Quantum Max Cut on a graph with 11 vertices and 20 edges

On 11 qubits, hᵢⱼ = (1 − SWAPᵢⱼ)/2 projects on a singlet. Bound the top eigenvalue λ of Σ hᵢⱼ over the 20 edges 1–2, 1–4, 1–5, 2–3, 2–6, 3–4, 3–5, 4–5, 4–9, 5–6, 5–11, 6–7, 6–9, 7–8, 7–10, 8–9, 8–11, 9–10, 9–11, 10–11.

Bounds are rounded outwards (lower ones down, upper ones up). Percentages come from the printed bounds, and the share of λ that the matching achieves is rounded down.

Any state's score bounds λ from below. A maximum cut, {1,3,4,6,8,10,11} | {2,5,7,9}, misses 1–4, 3–4, 8–11, 10–11, and scores 16/2 as a product state. Singlets on the matching 2–6, 3–4, 5–11, 7–10, 8–9 leave 1/4 on the other edges, and score 5 + 15/4 = 8.75.

From above, a star of d edges has Σh ≤ (d+1)/2, so the positive parts of 2⟨h⟩ − 1 form a fractional matching. Its dual, yᵢ + yⱼ ≥ 1 with y = 1/2 on every vertex, gives λ ≤ (20 + 5.5)/2 = 12.75.

Squares of Hermitian operators are nonnegative, and expand by h² = h and {hᵢⱼ, hᵢₖ} = (hᵢⱼ + hᵢₖ − hⱼₖ)/2. Images are under the 8 symmetries generated by (8 10), (1 3) and (1 8)(2 7)(3 10)(4 11)(5 9).
  (2 − (h₁,₂ + h₁,₄ + h₁,₅))² = 4 − 2(h₁,₂ + h₁,₄ + h₁,₅) − 0.5(h₂,₄ + h₂,₅ + h₄,₅), weight 12, 4 images
  (2 − (h₁,₂ + h₂,₃ + h₂,₆))² = 4 − 2(h₁,₂ + h₂,₃ + h₂,₆) − 0.5(h₁,₃ + h₁,₆ + h₃,₆), weight 28, 2 images
  (6 − 3(h₁,₄ + h₃,₄) − 2(h₄,₅ + h₄,₉))² = 36 − 16.5(h₁,₄ + h₃,₄) − 12(h₄,₅ + h₄,₉) − 4.5h₁,₃ − 3(h₁,₅ + h₁,₉ + h₃,₅ + h₃,₉) − 2h₅,₉, weight 3, 2 images
  (8 − 3(h₁,₅ + h₃,₅ + h₅,₆ + h₅,₁₁) − 2h₄,₅)² = 64 − 22.5(h₁,₅ + h₃,₅ + h₅,₆ + h₅,₁₁) − 16h₄,₅ − 4.5(h₁,₃ + h₁,₆ + h₁,₁₁ + h₃,₆ + h₃,₁₁ + h₆,₁₁) − 3(h₁,₄ + h₃,₄ + h₄,₆ + h₄,₁₁), weight 2, 2 images
  (6 − 2(h₂,₆ + h₆,₇) − 3(h₅,₆ + h₆,₉))² = 36 − 12(h₂,₆ + h₆,₇) − 16.5(h₅,₆ + h₆,₉) − 3(h₂,₅ + h₂,₉ + h₅,₇ + h₇,₉) − 2h₂,₇ − 4.5h₅,₉, weight 2
The weighted sum is ≥ 0, with constant 4×12×4 + 2×28×4 + 2×3×36 + 2×2×64 + 2×36 = 960. Dropping non-edges, each coefficient of −h should reach 80:
  1–2, 2–3, 7–8, 7–10: 12×2 + 28×2 = 80
  1–4, 3–4, 8–11, 10–11: 12×2 + 3×16.5 + 2×3 = 79.5, short by 0.5 each
  1–5, 3–5, 8–9, 9–10: 12×2 + 3×3 + 2×22.5 = 78, short by 2 each
  2–6, 6–7: 28×2 + 2×12 = 80
  4–5, 9–11: 2×12×0.5 + 3×12 + 2×16 = 80
  4–9, 5–11: 3×12 + 2×22.5 = 81
  5–6, 6–9: 2×22.5 + 2×16.5 = 78, short by 2 each
Since h ≤ 1, λ ≤ (960 + 14)/80 = 12.175.

Diagonalization certifies 10.7790 ≤ λ ≤ 10.7791. Measured from the lower end, the stars are 18% off and these squares 13%. At level k of a hierarchy, a semidefinite program finds the best sum of squares of degree-k polynomials in Paulis or swaps:
  Pauli level 1 (21 moments): λ ≤ 15.6898, 46% off
  swap level 1 (277 moments, 0.1 s): λ ≤ 11.2762, 4.6% off
  Pauli level 2 (277 moments, 0.2 s): λ ≤ 11.1033, 3.0% off
  swap level 1 plus products of two edges (1003 moments, 2 s): λ ≤ 10.7840, 0.046% off

Uncertified ⟨h⟩ at swap level 1 (in brackets, the top eigenstate), for one edge of each symmetry class: 0.67 (0.61) on 1–2, 0.62 (0.73) on 1–4, 0.56 (0.53) on 1–5, 0.58 (0.56) on 2–6, 0.21 (0.13) on 4–5, 0.59 (0.38) on 4–9, 0.58 (0.59) on 5–6. The relaxation puts 17.769 on the 55 pairs within {1…11}, where a total spin ≥ 1/2 allows (11 − 1)(11 + 3)/8 = 17.5. That constraint alone gives 11.2042, closing 14% of the gap.

Total spin 11/2 scores 0. For each lower total spin S, the top eigenvalue, and its bound from swap level 1 with ⟨hS²⟩ = S(S+1)⟨h⟩ imposed:
  S = 9/2, irrep [10,1], dimension 11 − 1 = 10: x/2 ≈ 3.596, where x⁴ − 19x³ + 129x² − 369x + 374 = 0; bound 3.596
  S = 7/2, irrep [9,2], dimension 55 − 11 = 44: 6.452; bound 6.623
  S = 5/2, irrep [8,3], dimension 165 − 55 = 110: 8.445; bound 8.823
  S = 3/2, irrep [7,4], dimension 330 − 165 = 165: 10.106; bound 10.347
  S = 1/2, irrep [6,5], dimension 462 − 330 = 132: 10.779; bound 11.140
Only S = 1/2 has a bound reaching λ.

By the printed squares alone, the matching achieves 8.75/12.175 ≥ 71.8% of λ. With an integral matching the star formula would read (20 + 5)/2 = 12.5, and the squares prove that too.